Heat-bath dynamics of binary sequences without 1010 or 111

Each site of an infinite chain holds 0 or 1. There may be no string 1010 and no string 111. All allowed configurations have equal weight. At rate 1 each site is redrawn given all the others. Bound the generator's gap Δ in equilibrium.

All bounds are rounded outwards (lower ones down, upper ones up). The percentage width comes from the printed bounds.

Minus the generator is H = Σhᵢ, with projectors hᵢ = 1 − (conditional average over site i). In each context, with a dot for that site, the odds of 0:1 are
1:1 in 000·000 000·001 000·011 000·100 000·101 001·000 001·001 001·011 010·100 010·101 100·000 100·001 100·011 100·100 100·101 110·100 and 1 more
Elsewhere its value is forced.
The moves connect all fillings of 4 or more sites, so only constants are invariant.

H² is H plus anticommutators, and only nearby ones can be negative. They obey {hᵢ,hⱼ} ≥ −c(hᵢ + hⱼ), with c the largest canonical correlation below 1 between the two sites, given the rest. The leading cases at each distance, one for each nonzero value:
context | joint weights | c²
010··000 | [[1,1], [0,1]] | 1²/(2·1·1·2) = 1/4
000·0·000 | [[1,1], [1,0]] | 1²/(2·1·2·1) = 1/4
000·01·000 | [[1,1], [0,1]] | 1²/(2·1·1·2) = 1/4
So c ≤ 1/2, 1/2 and 1/2 at distances 1, 2 and 3: H² ≥ (1 − 2Σc)H has coefficient −2 and fails.

The transfer matrix on 000, 001, 010, 011, 100, 101, 110 is [[1,1,0,0,0,0,0], [0,0,1,1,0,0,0], [0,0,0,0,1,1,0], [0,0,0,0,0,0,1], [1,1,0,0,0,0,0], [0,0,0,1,0,0,0], [0,0,0,0,1,1,0]]. From x⁴(x³ − x² − 2) = 0 its top eigenvalue is 1.696, with left vector (1, 1, 0.5898, 1, 0.6956, 0.6956, 0.5898) and right (1, 0.6956, 0.7419, 0.4376, 1, 0.2581, 0.7419). Unrounded, these give P(0000) = 0.152, P(0001) = 0.106, P(0010) = 0.113, P(0011) = 0.0665, P(0100) = 0.0896, P(0101) = 0.0231, P(0110) = 0.113, P(1000) = 0.106, P(1001) = 0.0735, P(1011) = 0.0462, P(1100) = 0.0896, P(1101) = 0.0231, which add up to 1 before rounding.

Upper bounds. A test function Σₓe^(ikx)uₓ gives Δ ≤ f/S, its Dirichlet form over its variance, per site. Below, [w] is 1 where the string w occurs and 0 elsewhere. For u = [0] at k = π/2, f sums probability × rate × |change|² over one direction of each move that contributes: 0(1→0) 0.2253 × 1/2 × 1; 001(1→0) 0.06645 × 1/2 × 1. S is the Fourier sum of the covariances at all distances, and both come from unrounded values. The best few distinct bounds from each length of string, with k the best multiple of π/2 or π/3 for each u:
u | mean | covariance at distance 0, 1, … | k | S | f | Δ ≤
[0] | 0.662 | 0.224, −0.00159, −0.0680 | π/2 | 0.3782 | 0.1459 | 0.386
[00] | 0.437 | 0.246, 0.0669, −0.0388 | π/2 | 0.378 | 0.202 | 0.535
[10] | 0.225 | 0.175, −0.0508, −0.0508 | 2π/3 | 0.382 | 0.156 | 0.409
[100] | 0.179 | 0.147, −0.0321, −0.0321 | π/2 | 0.2339 | 0.1275 | 0.546
[101] | 0.0462 | 0.0441, −0.00214, −0.00214 | 2π/3 | 0.0718 | 0.0415 | 0.578
[1011] | 0.0462 | 0.0441, −0.00214, −0.00214, 0.00734 | 2π/3 | 0.0718 | 0.0415 | 0.578
Optimizing u on 4, 5, 6, 7, 9 sites (5, 8, 14, 24, 68 parameters, 0.1 s) gives Δ ≤ 0.253, 0.249, 0.242, 0.242, 0.241 at k = 29π/48.

Lower bounds. Let εₘ be the least nonzero level of m consecutive terms with the worst fixed boundary. Terms more than 3 apart commute, so their products are ≥ 0, and ‖h‖ ≤ 1. Squaring the block and adding its translates, as Knabe did, then gives Δ ≥ (mεₘ − 3²)/(m − 3), which no length below makes positive. A semidefinite program also finds a γ for which H² − γH splits into positive m-term pieces and positive distant products, so Δ ≥ γ.
m | largest matrix | εₘ ≥ | that boundary | unknowns in the program | γ | seconds
4 | 10 | 0.2928 | 001…010 | 259 | 0.0813 | 0.3
5 | 18 | 0.2723 | 001…000 | 825 | 0.164 | 0.6
6 | 30 | 0.2362 | 001…000 | 2555 | 0.218 | 5
7 | 50 | 0.2362 | 001…010 | 7597 | 0.228 | 79
8 | 86 | 0.2362 | 001…100 | – | not run | 0.04
9 | 146 | 0.2355 | 001…000 | – | not run | 0.2

So 0.228 ≤ Δ ≤ 0.241, a width of 5.4% of the upper bound.